Glauber dynamics of a lattice gas on the ruby lattice 3.4.6.4

Every site of the ruby lattice 3.4.6.4 (each site has 2 hexagon bonds and 2 triangle bonds) has a particle (●) or none (○). A configuration's weight has a factor 1/3 per hexagon bond with both ends occupied, 3/2 per triangle bond with both ends occupied and 1/2 per particle. At rate 1 each site is redrawn given the rest. Bound the generator's least nonzero decay rate Δ, for all large periodic systems whose sides are multiples of 6 cells.

All bounds and ranges are rounded outwards (lower limits down, upper ones up). The percentage width comes from the printed bounds.

Dobrushin's bound. A one-site difference between two coupled copies heals at rate 1. It spreads to a neighbour no faster than its influence, the total variation by which it changes that neighbour's law. So Δ ≥ 1 − Σ influence. Throughout, outside neighbours are treated as independent, even if shared or adjacent, which only adds cases. A site's law, as one neighbour (the partner) changes, with one row for each value of its odds:
other neighbours | odds ●:○ without the partner | P(●) if the partner is ●, ○ | influence
hexagon bond:
hexagon ●, triangle ●● | 3:8 | 1/9, 3/11 | 16/99
hexagon ●, triangle ●○ | 1:4 | 1/13, 1/5 | 8/65
hexagon ●, triangle ○○ | 1:6 | 1/19, 1/7 | 12/133
hexagon ○, triangle ●● | 9:8 | 3/11, 9/17 | 48/187
hexagon ○, triangle ●○ | 3:4 | 1/5, 3/7 | 8/35
hexagon ○, triangle ○○ | 1:2 | 1/7, 1/3 | 4/21
triangle bond:
hexagon ●●, triangle ● | 1:12 | 1/9, 1/13 | 4/117
hexagon ●●, triangle ○ | 1:18 | 1/13, 1/19 | 6/247
hexagon ●○, triangle ● | 1:4 | 3/11, 1/5 | 4/55
hexagon ●○, triangle ○ | 1:6 | 1/5, 1/7 | 2/35
hexagon ○○, triangle ● | 3:4 | 9/17, 3/7 | 12/119
hexagon ○○, triangle ○ | 1:2 | 3/7, 1/3 | 2/21
Here 1 − (2·48/187 + 2·12/119) gives Δ ≥ 0.284.

Pairs. Minus the generator is a sum H of projectors hₓ = 1 − (conditional average over site x), which commute unless adjacent, so H² ≥ H + Σ{h,h′} over bonds. Also {h,h′} ≥ −c(h + h′), with c the two sites' maximal correlation given the rest. The largest distinct values:
bond | their odds without each other | joint weights | c²
hexagon | 9:8, 9:8 | [[27,72], [72,64]] | 3456²/(99·136·99·136) = 2304/34969
triangle | 3:4, 3:4 | [[27,24], [24,32]] | 288²/(51·56·51·56) = 144/14161
So the largest c on each bond equals the largest influence, and this gains nothing on Dobrushin.

The coefficient of h may depend on the other sites, which h leaves alone. An exact check shows {h,h′} + ah + a′h′ ≥ 0 with these a, listed by the site's odds without its partner, for partner ●, ○:
hexagon bond: 3:8 → 0.31, 0.14; 9:8 → 0.34, 0.22; 1:4 → 0.26, 0.12; 1:6 → 0.2, 0.09; 3:4 → 0.36, 0.19; 1:2 → 0.32, 0.17
triangle bond: 1:12 → −0.02, 0.09; 1:18 → −0.03, 0.09; 3:4 → 0.08, 0.14; 1:4 → 0.05, 0.09; 1:6 → 0.02, 0.09; 1:2 → 0.07, 0.12
Over its bonds, a site's a add up, for example, to 2·0.26 + 0.09 − 0.03 = 0.58 amid hexagon ●●, triangle ●○; 0.14 + 0.34 + 2·0.05 = 0.58 amid hexagon ●○, triangle ●●; 0.12 + 0.36 + 0.09 + 0.02 = 0.59 amid hexagon ●○, triangle ●○; 0.09 + 0.32 + 2·0.09 = 0.59 amid hexagon ●○, triangle ○○; 2·0.22 + 2·0.08 = 0.6 amid hexagon ○○, triangle ●●; 2·0.19 + 0.14 + 0.07 = 0.59 amid hexagon ○○, triangle ●○; 2·0.17 + 2·0.12 = 0.58 amid hexagon ○○, triangle ○○. The largest possible sum is 0.6, so Δ ≥ 0.4.

Clusters. A semidefinite program shares the products in H² among the bonds and the connected sets of k sites, so that each set's Σb{h,h′} + Σah is ≥ 0 for every boundary. Then Δ ≥ 1 − Σa, summed over the sets that contain a site.
k | shapes | boundary cases | Δ ≥ (each a constant) | Δ ≥ (each a depends on the neighbours) | unknowns in the latter | seconds
2 | 2 | 42 | 0.284 | 0.436 | 24 | 0.05
3 | 3 | 259 | 0.338 | 0.454 | 100 | 0.6
4 | 7 | 1645 | 0.379 | 0.469 | 273 | 20
Without the positive products of non-neighbours, k = 4 gives 0.453.

Upper bound. Δ ≤ ⟨H²⟩/⟨H⟩ for any test function. Take Σεₓuₓ, with u = 1, 0 on ●, ○ and ε changing sign across hexagon bonds only. With dₓ = hₓuₓ, the ratio is 1 + 2Σ_bonds Re(ε*ε′)⟨dd′⟩/Σ_sites |ε|²⟨d²⟩. Each average lies between its extremes over all boundary conditions of a surrounding patch:
patch | ⟨d²⟩ | ⟨dd′⟩ hexagon | ⟨dd′⟩ triangle | Δ ≤
8 sites (0.04 s) | 0.155 to 0.217 | 0.0238 to 0.0404 | −0.0195 to −0.0099 | 0.690
10 sites (0.04 s) | 0.163 to 0.208 | 0.026 to 0.0399 | −0.0193 to −0.0114 | 0.641
14 sites (0.07 s) | 0.172 to 0.198 | 0.029 to 0.0396 | −0.0178 to −0.0126 | 0.580
20 sites (2 s) | 0.178 to 0.192 | 0.0317 to 0.0351 | −0.0158 to −0.0131 | 0.534
Per cell, the last is 1 + (−12·0.0317 − 12·0.0131)/(6·0.192). So 0.469 ≤ Δ ≤ 0.534, a width of 12% of the upper bound.